Sturmian bounds for H₈⁷⁺ as a piece of the diamond lattice

Nuclei 1–8, each of charge 1, are fixed at (0,1,2), (1,0,1), (1,2,3), (2,1,0), (2,3,2), (3,2,1), (4,1,2) and (4,3,0), in units of 1/√3. An electron in ℝ³, at distances r₁, …, r₈ from them, has H = −½Δ − 1/r₁ − … − 1/r₈ in atomic units. We enclose its ground energy E.

Bounds are rounded outwards (lower ones down, upper ones up), and the ratios Mv/v up for E's lower bound and down for its upper one. Gaps and percentages of −E come from the printed bounds.

The point group Cs makes the sites within {2,3} and {4,5} equivalent. The table gives the distances Rᵢⱼ, the potential of the other charges Zⱼ, and ⟨H⟩ (rounded up) in each nucleus's own 1s orbital. Distances, overlaps and matrices are shown rounded, but used unrounded.
site | to 1 | to 2 | to 3 | to 4 | to 5 | to 6 | to 7 | to 8 | Σ Zⱼ/Rᵢⱼ | 1s energy
1 | 0 | 1 | 1 | 1.63 | 1.63 | 1.91 | 2.31 | 2.83 | 4.53 | −4.31
2 | 1 | 0 | 1.63 | 1 | 1.91 | 1.63 | 1.91 | 2.52 | 4.67 | −4.42
4 | 1.63 | 1 | 1.91 | 0 | 1.63 | 1 | 1.63 | 1.63 | 4.97 | −4.65
6 | 1.91 | 1.63 | 1.63 | 1 | 1 | 0 | 1 | 1 | 5.75 | −5.00
7 | 2.31 | 1.91 | 1.91 | 1.63 | 1.63 | 1 | 0 | 1.63 | 4.31 | −4.27
8 | 2.83 | 2.52 | 2.52 | 1.63 | 1.63 | 1 | 1.63 | 0 | 3.99 | −4.00
Site 6 gives E ≤ −5.00, and merging all 8 units of charge gives E ≥ −32.

In the inner product of −½Δ + k²/2, k/rᵢ = Σₙ Pᵢₙ/n, where Pᵢₙ projects on the n² Sturmians of shell n about site i (hydrogen orbitals, all with exponent k). So H ≥ −k²/2 exactly when K = Σ ZᵢPᵢₙ/n is at most k (Birman–Schwinger). Past shell N, replacing 1/n by 1/(N+1) raises K and gives a lower bound on E, while replacing it by 0 gives an upper bound. As Σₙ Pᵢₙ = 1, either leaves a finite matrix.

For N = 1, K ≤ 4 + ½Σ ZᵢPᵢ₁, and that sum's nonzero eigenvalues are those of Mᵢⱼ = S(Rᵢⱼ)Zⱼ, with the overlap S(R) = (1+kR)e^(−kR). For a positive v, the top one lies between the least and greatest (Mv)ᵢ/vᵢ (Collatz–Wielandt). At k = 4.6, S(1) = 0.056, S(1.63) = 0.0047, S(1.91) = 0.0015 and the rest are under 0.0005. Here are M, with its columns summed over equivalent sites, and a v:
M | 1 | 2,3 | 4,5 | 6 | 7 | 8 | v | Mv/v
1 | 1 | 0.113 | 0.009 | 0.001 | <0.001 | <0.001 | 1 | 1.126
2 | 0.056 | 1.005 | 0.058 | 0.005 | 0.001 | <0.001 | 1 | 1.130
4 | 0.005 | 0.058 | 1.005 | 0.056 | 0.005 | 0.005 | 1 | 1.189
6 | 0.001 | 0.009 | 0.113 | 1 | 0.056 | 0.056 | 2 | 1.118
7 | <0.001 | 0.003 | 0.009 | 0.056 | 1 | 0.005 | 1 | 1.130
8 | <0.001 | <0.001 | 0.009 | 0.056 | 0.005 | 1 | 1 | 1.127
So K ≤ 4 + 1.189/2 ≤ 4.6, and E ≥ −10.58.
For the upper bound, K ≥ Σ ZᵢPᵢ₁. At k = 2.2, S(1) = 0.355, S(1.63) = 0.126, S(1.91) = 0.077, S(2.31) = 0.038, S(2.52) = 0.026 and S(2.83) = 0.014. Here are M, with its columns summed over equivalent sites, and a v:
M | 1 | 2,3 | 4,5 | 6 | 7 | 8 | v | Mv/v
1 | 1 | 0.709 | 0.253 | 0.077 | 0.038 | 0.014 | 12 | 2.246
2 | 0.355 | 1.126 | 0.432 | 0.126 | 0.077 | 0.026 | 13 | 2.212
4 | 0.126 | 0.432 | 1.126 | 0.355 | 0.126 | 0.126 | 15 | 2.204
6 | 0.077 | 0.253 | 0.709 | 1 | 0.355 | 0.355 | 18 | 2.238
7 | 0.038 | 0.154 | 0.253 | 0.355 | 1 | 0.126 | 11 | 2.263
8 | 0.014 | 0.052 | 0.253 | 0.355 | 0.126 | 1 | 10 | 2.240
So K reaches 2.204 ≥ 2.2, and E ≤ −2.42.

More shells, with k tuned, give these bounds in interval arithmetic. Only functions invariant under Cs are needed, as the ground state is positive.
N | functions | tail 8/(N+1) | lower | upper | gap/(−E) | time
1 | 6 | 4 | −10.5 | −2.4 | 135% | 50 ms
2 | 26 | 8/3 | −6.81 | −3.99 | 47% | 30 ms
3 | 68 | 2 | −6.17 | −5.19 | 16% | 30 ms
4 | 140 | 8/5 | −6.06 | −5.79 | 4.5% | 40 ms
6 | 406 | 8/7 | −6.024 | −5.988 | 0.60% | 0.1 s
8 | 888 | 8/9 | −6.018 | −6.004 | 0.23% | 0.6 s
10 | 1650 | 8/11 | −6.0155 | −6.0085 | 0.12% | 2.5 s
From N = 6 to 10 the gap falls like N^−3.2. The upper bound passes site 6's −5.00 by N = 3. An uncertified Ritz calculation in 380 Gaussians gives −6.0128.

A cut only misprices the weight beyond it. Here, uncertified, are the N = 10 trial state's weights ⟨Pᵢₙ⟩ in percent, the Gaussians' ⟨1/rᵢ⟩ = −∂E/∂Zᵢ, and the same derivative of the N = 2 lower bound.
site | n=1 | 2 | 3 | 4 | 5 | n>5 | ⟨1/rᵢ⟩ | at N=2
1 | 5.8 | 18.0 | 30.4 | 27.5 | 12.8 | 5.5 | 0.740 | 1.14
2 | 8.3 | 23.0 | 33.6 | 24.4 | 7.7 | 3.0 | 0.822 | 1.19
4 | 16.9 | 35.2 | 33.4 | 11.8 | 1.3 | 1.4 | 1.03 | 1.35
6 | 36.1 | 39.2 | 17.9 | 5.0 | 1.0 | 0.8 | 1.33 | 1.74
7 | 7.0 | 24.0 | 38.9 | 23.8 | 4.1 | 2.2 | 0.821 | 1.14
8 | 3.6 | 15.7 | 33.2 | 30.4 | 11.9 | 5.2 | 0.700 | 1.09
So ⟨−½Δ⟩ ≈ −6.013 + 0.740 + 2×0.822 + 2×1.03 + 1.33 + 0.821 + 0.700 ≈ 1.3. Cutting only some sites from 8 shells to 2 drops the lower bound from −6.018 to −6.210 for {2,3} (3.2% of −E), −6.143 for {8} (2.1%), −6.142 for {1} (2.1%), −6.090 for {7} (1.2%), −6.089 for {4,5} (1.2%) and −6.036 for {6} (0.30%).

Taking one nucleus away, with the others fixed, releases its repulsion less the rise in E:
removed | N | new E | repulsion lost | net energy released
1 | 9 | [−5.3535, −5.3453] | [4.5335, 4.5336] | [3.863, 3.879]
2 | 7 | [−5.288, −5.269] | [4.6665, 4.6666] | [3.920, 3.947]
4 | 7 | [−5.117, −5.097] | [4.9717, 4.9718] | [4.053, 4.081]
6 | 9 | [−4.9306, −4.9209] | [5.7469, 5.7470] | [4.652, 4.670]
7 | 9 | [−5.2702, −5.2612] | [4.3145, 4.3146] | [3.560, 3.577]
8 | 9 | [−5.3777, −5.3698] | [3.9853, 3.9854] | [3.339, 3.355]
Losing nucleus 6 provably releases most among these.